A particle in a polyiamond of 34 triangles

·· ·· ▲A ▼B ▲C ·· ·· ·· ··
·· ▲D ▼E ▲F ▼G ▲H ·· ·· ··
▲I ▼J ▲K ▼L ▲M ▼N ▲O ▼P ▲Q
▼R ▲S ▼T ▲U ▼V ▲W ▼X ▲Y ▼Z
▲a ▼b ▲c ▼d ▲e ▼f ▲g ▼h ··

These equilateral triangles of side 1 are joined along their common edges. Bound the lowest eigenvalue λ₁ of the continuum −∇² with hard walls. Where is the particle?

Bounds are rounded outwards (lower ones down, upper ones up), and the tabulated levels μ are rounded down. Gaps come from the printed bounds.

The area is 17√3/2, so Faber–Krahn gives λ₁ ≥ 1.234. Along the three lattice directions, chord lengths ℓ are at most (5, 5, 5) in L; (5, 5, 4) in K, M, N, T and V; (5, 4, 4) in J and U. Each chord costs at least π²/ℓ², |∇ψ|² is 2/3 of the three squared derivatives' sum, and no triangle, listed or not, has a smaller Σ1/ℓ² than the first, so λ₁ ≥ (2π²/3)(1/25 + 1/25 + 1/25) ≥ 0.7895.

Crouzeix–Raviart functions are linear on each triangle and match only at edge midpoints. Their lowest level μ obeys μu = 16u − 4s, where s sums u over the other edges of an edge's two triangles. By Collatz–Wielandt, the largest s/u for any positive u on the 43 inner edges bounds μ from below:

edge | u | s | s/u ≤
AB | 11 | 26 + 11 = 37 | 3.364
AE | 26 | 11 + 31 + 51 = 93 | 3.577
BC | 11 | 11 + 27 = 38 | 3.455
CG | 27 | 11 + 52 + 35 = 98 | 3.630
DE | 31 | 26 + 35 + 51 = 112 | 3.613
DJ | 35 | 31 + 32 + 64 = 127 | 3.629
EF | 51 | 26 + 31 + 52 + 77 = 186 | 3.648
FG | 52 | 27 + 51 + 77 + 35 = 190 | 3.654
FL | 77 | 51 + 52 + 86 + 93 = 282 | 3.663
GH | 35 | 27 + 52 + 49 = 128 | 3.658
HN | 49 | 35 + 82 + 62 = 179 | 3.654
IJ | 32 | 35 + 18 + 64 = 117 | 3.657
IR | 18 | 32 + 34 = 66 | 3.667
JK | 64 | 35 + 32 + 86 + 82 = 235 | 3.672
KL | 86 | 77 + 64 + 82 + 93 = 316 | 3.675
KT | 82 | 64 + 86 + 66 + 84 = 300 | 3.659
LM | 93 | 77 + 86 + 82 + 96 = 341 | 3.667
MN | 82 | 49 + 93 + 96 + 62 = 300 | 3.659
MV | 96 | 93 + 82 + 91 + 86 = 352 | 3.667
NO | 62 | 49 + 82 + 37 + 59 = 227 | 3.662
OP | 37 | 62 + 59 + 13 = 134 | 3.622
OX | 59 | 62 + 37 + 69 + 48 = 216 | 3.662
PQ | 13 | 37 + 10 = 47 | 3.616
QZ | 10 | 13 + 23 = 36 | 3.600
RS | 34 | 18 + 66 + 40 = 124 | 3.648
ST | 66 | 82 + 34 + 40 + 84 = 240 | 3.637
Sb | 40 | 34 + 66 + 18 + 26 = 144 | 3.600
TU | 84 | 82 + 66 + 91 + 68 = 307 | 3.655
UV | 91 | 96 + 84 + 68 + 86 = 334 | 3.671
Ud | 68 | 84 + 91 + 36 + 38 = 249 | 3.662
VW | 86 | 96 + 91 + 69 + 60 = 316 | 3.675
WX | 69 | 59 + 86 + 60 + 48 = 253 | 3.667
Wf | 60 | 86 + 69 + 35 + 30 = 220 | 3.667
XY | 48 | 59 + 69 + 23 + 24 = 175 | 3.646
YZ | 23 | 10 + 48 + 24 = 82 | 3.566
Yh | 24 | 48 + 23 + 15 = 86 | 3.584
ab | 18 | 40 + 26 = 66 | 3.667
bc | 26 | 40 + 18 + 36 = 94 | 3.616
cd | 36 | 68 + 26 + 38 = 132 | 3.667
de | 38 | 68 + 36 + 35 = 139 | 3.658
ef | 35 | 60 + 38 + 30 = 128 | 3.658
fg | 30 | 60 + 35 + 15 = 110 | 3.667
gh | 15 | 24 + 30 = 54 | 3.600

So μ ≥ 16 − 4×158/43 = 56/43, from KL and VW. Liu's bound 1/λ₁ ≤ 1/μ + (0.1893h)² allows for what such functions miss on triangles of side h. With h = 1 it gives λ₁ ≥ 1.244. From above, take a continuous piecewise linear ψ with these values on the lattice with h = 1/2, where dots lie on the wall:

             ·   ·   ·
           ·   2   2   ·
         ·   4   6   4   ·
       ·   5   9   9   6   ·
     ·   6  11  13  12   7   ·   ·   ·
   ·   6  11  15  16  14   9   5   2   ·
 ·   4   9  14  17  17  14  10   6   2   ·
   ·   5  11  15  16  15  12   8   4   ·
     ·   6  10  12  12  11   8   4   ·
   ·   2   4   6   7   6   5   3   ·
 ·   ·   ·   ·   ·   ·   ·   ·   ·

With Σψ² = 4845 and Σψψ′ = 13233 over neighbouring pairs, λ₁ ≤ 32(14535 − 13233)/(14535 + 13233) ≤ 1.501. On finer meshes, the same two methods give:

h | edges | μ | lower | upper | gap/upper | time
1/2 | 188 | 1.417 | 1.399 | 1.491 | 6.2% | 10 ms
1/4 | 784 | 1.4346 | 1.430 | 1.457 | 1.9% | 20 ms
1/8 | 3200 | 1.44007 | 1.4389 | 1.4467 | 0.54% | 50 ms
1/16 | 12928 | 1.4418 | 1.4415 | 1.4439 | 0.17% | 0.7 s (also bounding λ₂ to λ₅)

Given λ₂ ≥ 3.11 from the last mesh, Lehmann–Goerisch with 1841 quartic functions narrows this to 1.4426733 ≤ λ₁ ≤ 1.4426787.

From the largest down, the probabilities in the best trial state, and in brackets those of the Crouzeix–Raviart eigenvector at h = 1 (both uncertified), are V 10.4% (10.3%), M 10.1% (10.1%), L 9.1% (8.9%), U 8.4% (8.2%), K 7.7% (7.4%), T 7.4% (7.2%), W 6.5% (6.5%), N 4.7% (5.3%), F 4.6% (4.4%), X 4.2% (4.2%), d 3.0% (3.0%), O 2.9% (3.5%) and the other 22 together 21.0% (21.0%).